Exactly solvable pieces for the SU(3) Heisenberg model on a 1/3-depleted triangular lattice, J = (1, 1/2, 1/2)

SU(3) spins, each with three colours, sit on an infinite triangular lattice with 1/3 of its sites removed. Its 2D cell has four sites (A1, A2, B, C), and B(−1,0) is B shifted by (−1,0) cells. Each cell's seven bonds form three symmetry classes:
class 1, J₁ = 1: A1–B, A1–B(−1,0), A2–B, A2–B(−1,0) (making one-dimensional strands)
class 2, J₂ = 1/2: A1–C(0,−1), A2–C (making three-site paths)
class 3, J₃ = 1/2: A1–A2 (making dimers)
H = Σ J Pᵢⱼ counts each bond once, and Pᵢⱼ swaps two sites' colours. Bound the ground-state energy per site, e.

Let pₖ be the mean of ⟨P⟩ over class k. The classes have 1, 1/2 and 1/4 bonds per site, so e = p₁ + (1/4)p₂ + (1/8)p₃. An operator inequality on a small piece, averaged over its symmetry copies, constrains p₁, p₂ and p₃ in any state. Minimizing e under such constraints gives a lower bound. A piece's sites are numbered as listed. The sum C of all swaps within a set equals Σ (column − row) over the boxes of its Young diagram, which has at most three rows, and subsets' diagrams combine by the Littlewood–Richardson rule. Diagrams are given by row lengths, in the order of the C terms.

Single bonds allow −1 ≤ p₁, p₂, p₃ ≤ 1, so e ≥ −11/8, with the optimum p = (−1, −1, −1).

Stars.
(a) On the three-arm star {A1, B, B(−1,0), C(0,−1)}, P₁₂+P₁₃+P₁₄ = C(1…4) − C(2…4) has minimum −2, at [2,1,1] [2,1] (C = −2, 0), and next −1, at [3,1] [3] (C = 2, 3). Its bonds 1–2, 1–3 (class 1) and 1–4 (class 2) give 2p₁ + p₂ ≥ −2, which the last optimum's −3 violates.
(b) On the four-arm star {B, A1, A2, A1(1,0), A2(1,0)}, P₁₂+P₁₃+P₁₄+P₁₅ = C(1…5) − C(2…5) has minimum −2, at [2,2,1] [2,2] (C = −2, 0) and [3,1,1] [3,1] (C = 0, 2), and next −1, at [4,1] [4] (C = 5, 6). Its four bonds of class 1 give 4p₁ ≥ −2, which the last optimum's −4 violates.
(c) The four-arm star {A1, A2, B, B(−1,0), C(0,−1)} has the levels of (b). Its bonds 1–3, 1–4 (class 1), 1–5 (class 2) and 1–2 (class 3) give 2p₁ + p₂ + p₃ ≥ −2, which the last optimum's −4 violates.
By (a), (b) and (c), e = (1/8)(2p₁ + p₂) + (1/8)(4p₁) + (1/8)(2p₁ + p₂ + p₃) ≥ −1/4 − 1/4 − 1/4 = −3/4, now at p = (−1/2, −1, 0).

Simplices gain nothing, as p = (−1/2, −1, 0) still satisfies the one inequality kept for these pieces: 2p₁ + p₃ ≥ −3, from equal weights on the triangle {A1, A2, B}.

Complete multipartite pieces.
(d) On the square {A1, A2, B, B(−1,0)} (opposite corners first), P₁₃+P₁₄+P₂₃+P₂₄ = C(1…4) − C(3,4) − C(1,2) has minimum −2, at [2,1,1] [2] [1,1] (C = −2, 1, −1) and [2,2] [2] [2] (C = 0, 1, 1), up to swapping like groups of sites, and next 0, for example at [2,1,1] [1,1] [1,1] (C = −2, −1, −1). Its four bonds of class 1 give 4p₁ ≥ −2, which the last optimum's −2 just meets.
They gain nothing, as p = (−1/2, −1, 0) still satisfies the one inequality kept for these pieces.

Pieces with weighted inner bonds gain nothing, as p = (−1/2, −1, 0) still satisfies all 15 inequalities kept for these pieces, which aren't listed here.

Trial states give upper bounds.
A group of n sites, antisymmetrized in n colours, has P = −1 inside. Between groups of n and m sites with s colours in common, ⟨P⟩ = s/(nm).
Colour {A1, B(−1,0)} with 1,2, {A2, C} with 1,3, {B, A1(1,0)} with 2,3 and {A2(1,0), C(1,0)} with 1,3, and repeat by (2,0) and (0,1). Then p₁ = (2 × (−1) + 6 × 1/4)/8 = −1/16, p₂ = (2 × (−1) + 2 × 1/4)/4 = −3/8 and p₃ = 1/4, so e ≤ −1/8 = −0.125.
Colour {A1, A2, B} with 1,2,3 and {C} with 1, and repeat in every cell. Then p₁ = (2 × (−1) + 2 × 1/3)/4 = −1/3, p₂ = 1/3 and p₃ = −1, so e ≤ −3/8 = −0.375.
Random colours have e = 11/24, and the second state gains 5/6 on that.

Each row keeps the pieces above it, except in the last column. Gaps run from the exact fractions above to the −3/8 of the second state, relative to that gain.
pieces added | inequalities kept for these pieces (the strongest for each left side) | e ≥ | gap | e ≥ from these and single bonds
single bonds | 6 | −1.3750 | 120% | −1.3750
stars | 9 | −0.7500 | 45% | −0.7500
simplices | 1 | −0.7500 | 45% | −1.3750
complete multipartite pieces | 1 | −0.7500 | 45% | −0.8750
pieces with weighted inner bonds | 15 | −0.7500 | 45% | −0.7750
The last column also rests on:
  4p₁ − p₃ ≥ −3, from weights 2 (1–2, 1–3) and −1 (2–3) on the triangle {B, A1, A2}
  6p₁ + p₂ + p₃ ≥ −4, from weights 2 (3–4, 3–5) and 1 (1–2, 1–3, 1–4, 1–5) on the 5-site piece {A1, C(0,−1), A2, B, B(−1,0)}
  for complete multipartite pieces, e = (1/4)p₂ + (1/8)p₃ + (1/4)(4p₁) ≥ −1/4 − 1/8 − 1/2 = −7/8
  for pieces with weighted inner bonds, e = (1/10)p₂ + (1/40)(4p₁ − p₃) + (3/20)(6p₁ + p₂ + p₃) ≥ −1/10 − 3/40 − 3/5 = −31/40
Of the inequalities kept in all rows together, 19 aren't printed above, as no bound in the table needs them.

So −0.7500 ≤ e ≤ −0.3750. The second state leaves slack 5/3 in (a), 2/3 in (b) and 2/3 in (c). Multiplied by 1/8, 1/8 and 1/8, that is 56%, 22% and 22% of the gap of 3/8. With e ≤ −3/8, single bonds and the lettered inequalities force −0.500 ≤ p₁ ≤ 0.000.

With unweighted pieces alone, the bound depends on the number of colours as follows:
colours | inequalities that decide | e ≥
2 | 2p₁ + p₂ ≥ −1 (three-arm star); 4p₁ ≥ −1 (four-arm star); 2p₁ + p₃ ≥ 0 (triangle) | −5/16
3 | 2p₁ + p₂ ≥ −2 (three-arm star); 4p₁ ≥ −2 (four-arm star); 2p₁ + p₂ + p₃ ≥ −2 (four-arm star) | −3/4
4 | p₂ ≥ −1 (bond); 4p₁ ≥ −3 (four-arm star); 2p₁ + p₂ + p₃ ≥ −3 (four-arm star) | −17/16
5, 6 or 8 | p₁ ≥ −1 (bond); p₂ ≥ −1 (bond); p₃ ≥ −1 (bond) | −11/8